Free energy of the Ising antiferromagnet in a field on the square lattice

The infinite square lattice has a site at each integer (x,y). Bonds join sites that differ by (1,0) or (0,1). Each site has a spin + or −, and δᵢⱼ is 1 for equal spins and 0 otherwise, while uᵢ is 1 for + and 0 for −. The Boltzmann weight has a factor (3/5)^δᵢⱼ for each bond and (3/2)^uᵢ for each site. Up to a shift of the energy's zero, that is H = −ΣJσᵢσⱼ − hΣσᵢ with βJ = −0.255 and βh = 0.203. Z sums these weights on a box of N sites with free boundaries. Bound p = lim (ln Z)/N, which is −βf per site.

Bounds are rounded outwards (lower ones down, upper ones up). Gaps and percentages come from the printed numbers.

Give the states +, − independent probabilities (5/9, 4/9) on every site. By Gibbs–Bogoliubov, p is at least any state's entropy plus its mean log weight, here 0.68696 + (82/81) ln(3/5) + (5/9) ln(3/2), so p ≥ 0.3950.

Order the sites by y, then x, and write the weight as a product of one factor W per site, which depends on that site and on a few earlier ones, its shield. Summing over the last site turns its W into a number R(shield), and so on backwards, so each site multiplies Z by between min R and max R. Moving a positive factor from some sites in one W to their translates in another leaves p unchanged, and can make R more even. Site 0 is the origin, and its shield is the first k of 1, 2, … = (−1,0), (0,−1), (1,−1), (2,−1), (3,−1), (−2,0), (4,−1), (−3,0), (5,−1), (−4,0), (6,−1), (−5,0).

With nothing moved, only the sites that interact with site 0 matter.
W = (3/5)^(δ₀₁ + δ₀₂) · (3/2)^u₀, so R(++) = 27/50 + 1 = 77/50, R(+−) = R(−+) = 9/10 + 3/5 = 3/2, R(−−) = 3/2 + 9/25 = 93/50.
Hence 3/2 ≤ e^p ≤ 93/50, and 0.405 ≤ p ≤ 0.621.

At k = 2, move factors from 1 to 0 and 2 to 0.
W = (3/5)^(δ₀₁ + δ₀₂) · (3/2)^u₀ · (14/15)^(2u₀ − u₁ − u₂), so R(++) = 0.540 + 1.148 = 1.688, R(+−) = R(−+) = 0.840 + 0.643 = 1.483, R(−−) = 1.307 + 0.360 = 1.667.
Hence, rounding outwards, 1.482 ≤ e^p ≤ 1.688, and 0.393 ≤ p ≤ 0.524.

At k = 3, move factors from 1,2 to 0,3; 2,3 to 1,0; 1 to 0; 2 to 0 and 3 to 0.
W = (3/5)^(δ₀₁ + δ₀₂) · (3/2)^u₀ · (42/37)^(δ₀₃ − δ₁₂) · (36/37)^(δ₀₁ − δ₂₃) · (43/46)^(2u₀ − u₁ − u₂) · (72/71)^(u₀ − u₃), so R(+++) = 0.540 + 1.022 = 1.562, R(++−) = 1.614, R(+−+) = 1.562, R(+−−) = 1.602, R(−++) = 1.614, R(−+−) = 1.562, R(−−+) = 1.311 + 0.304 = 1.615, R(−−−) = 1.563.
Hence, rounding outwards, 1.561 ≤ e^p ≤ 1.616, and 0.445 ≤ p ≤ 0.480.

Next, arbitrary moved factors are optimized for each side separately, the lower one by a local search. The upper bound is then the Markov entropy decomposition, which replaces the entropy per site by that of a site given its shield. Gaps are relative to Δ = p − 0.3851, the gain over uniformly random states, which is 0.0775 at the midpoint of the best bounds.
k | shield states | p ≥ | p ≤ | gap/Δ | time
2 | 4 | 0.409 | 0.518 | 141% | 0.1 s
3 | 8 | 0.446 | 0.476 | 39% | 0.1 s
4 | 16 | 0.4580 | 0.4670 | 12% | 0.1 s
5 | 32 | 0.4592 | 0.4668 | 9.8% | 0.1 s
6 | 64 | 0.4613 | 0.4640 | 3.5% | 0.1 s
8 | 256 | 0.46224 | 0.46303 | 1.0% | 0.3 s
10 | 1,024 | 0.46251 | 0.46277 | 0.34% | 1 s
12 | 4,096 | 0.462599 | 0.462681 | 0.11% | 22 s

Adding (1,−1) at k = 3 divides the gap by 3.6, while adding (3,−1) at k = 5 removes 16% of it. The Bethe approximation, 0.4584, lies 5.4% of Δ below the best lower bound. At k = 8, the upper bound is 0.621 with nothing moved, 0.5177 with one-site factors, 0.46398 with pairs, 0.46311 with triples, 0.46304 with four-site factors and 0.46303 with all.

The local distribution that attains the k = 12 upper bound has, uncertified, ⟨δᵢⱼ⟩ = 0.364 and ⟨uᵢ⟩ = 0.542, against 0.506 and 0.556 in the product state. With the weight (3/2)^(uᵢ) changed to w^(uᵢ), w = 25/17 gives p ≤ 0.451963 and w = 153/100 gives p ≤ 0.473441. As p is convex in ln w, with slope ⟨uᵢ⟩, chords to p ≥ 0.462599 prove 0.537 ≤ ⟨uᵢ⟩ ≤ 0.548, averaged over sites.